Rabi model: fourth level of a sector

A doublet (σz = ±1, σ₊ = σ₋† = |↑⟩⟨↓|) couples to an untruncated oscillator a. In units of a's quantum,
H = a†a + 1.5σz + 0.2(a + a†)(σ₊ + σ₋).
Enclose the fourth-lowest eigenvalue E among the states that H connects to |0,↓⟩ (no quanta).

Bounds are rounded outwards (lower ones down, upper ones up). Gaps come from the printed numbers.

aσ₊ annihilates |0,↓⟩, and a†σ₊ and a†σ₋ alternately generate |0,↓⟩, |1,↑⟩, |2,↓⟩, |3,↑⟩, |4,↓⟩, …. In this chain d(n) = ⟨n|H|n⟩ and β(n) = ⟨n−1|H|n⟩², counting sites from 0.
|2j,↓⟩: d(2j) = 2j − 1.5, β(2j) = 0.04(2j).
|2j+1,↑⟩: d(2j+1) = (2j+1) + 1.5 = 2j + 2.5, β(2j+1) = 0.04(2j+1).
Thus d = −1.5, 2.5, 0.5, 4.5, 2.5, 6.5, 4.5, 8.5, … and β = 0, 0.04, 0.08, 0.12, 0.16, 0.2, 0.24, 0.28, ….

For any weight q > 0, a link can lower the energy by at most qψ(n)² + (β/q)ψ(n−1)², by a completed square. So H ≥ diag R, with R(n) = d(n) − q(n) − β(n+1)/q(n+1) and q(0) = 0. For the tail, q(2j) = 0.25(2j) and q(2j+1) = 0.64(2j+1) give
R(2j) = 2j − 1.5 − 0.25(2j) − 0.0625 = 1.5j − 1.5625,
R(2j+1) = 2j + 2.5 − 0.64(2j+1) − 0.16 = 0.72j + 1.7.
Beyond site 6, R(n) ≥ R(7) = 3.86 ≥ x = 2.547, so there the pivots of H − x, eliminated inwards by p(n) = d(n) − x − β(n+1)/p(n+1), are at least q(n). From q(7) = 4.48, rounding down:
p(6): 1.953 − 0.28/4.48 → 1.89
p(5): 3.953 − 0.24/1.89 → 3.826
p(4): −0.047 − 0.2/3.826 → −0.1
p(3): 1.953 + 0.16/0.1 → 3.553
p(2): −2.047 − 0.12/3.553 → −2.081
p(1): −0.047 + 0.08/2.081 → −0.009
p(0): −4.047 + 0.04/0.009 → 0.397
With three negative pivots, Sylvester's law of inertia allows at most three levels below x, so E ≥ 2.547.

Cutting the chain after site 6 can only raise each level (Ritz). At x = 2.549, rounding up:
p(6): 1.951 → 1.951
p(5): 3.951 − 0.24/1.951 → 3.828
p(4): −0.049 − 0.2/3.828 → −0.101
p(3): 1.951 + 0.16/0.101 → 3.536
p(2): −2.049 − 0.12/3.536 → −2.082
p(1): −0.049 + 0.08/2.082 → −0.01
p(0): −4.049 + 0.04/0.01 → −0.049
Four are negative, so E < 2.549.

Likewise, with more digits and enough sites to converge, for levels 1 to 5:
level | uncoupled | lower | upper
1 | −1.5 | −1.5101 | −1.5100
2 | 0.5 | 0.4316 | 0.4317
3 | 2.5 | 2.3764 | 2.3765
4 | 2.5 | 2.5483 | 2.5484
5 | 4.5 | 4.3239 | 4.3240
Levels 3 and 4 stay at least 0.171 apart.

Levels 3 to 5 have the mean spacing D ≈ 0.974. Each row is a separate certificate, whose pivots keep more digits than the worked ones.
last site kept | lower (pivots) | upper (chain cut there) | gap/D | time
3 | 1.43 (tail) | 4.54 | 3.2 | 4 ms
4 | 2.54827 | 2.54851 | 2.5e-4 | 4 ms
5 | 2.5483007 | 2.5483067 | 6.2e-6 | 4 ms
6 | 2.54830197 | 2.54830213 | 1.6e-7 | 4 ms
7 | 2.5483020135 | 2.5483020168 | 3.4e-9 | 3 ms
(tail): set by the least R further out.

The uncertified eigenvector's largest weight is 98% on |1,↑⟩, with ⟨a†a⟩ ≈ 1.02 and ⟨σz⟩ ≈ 0.954.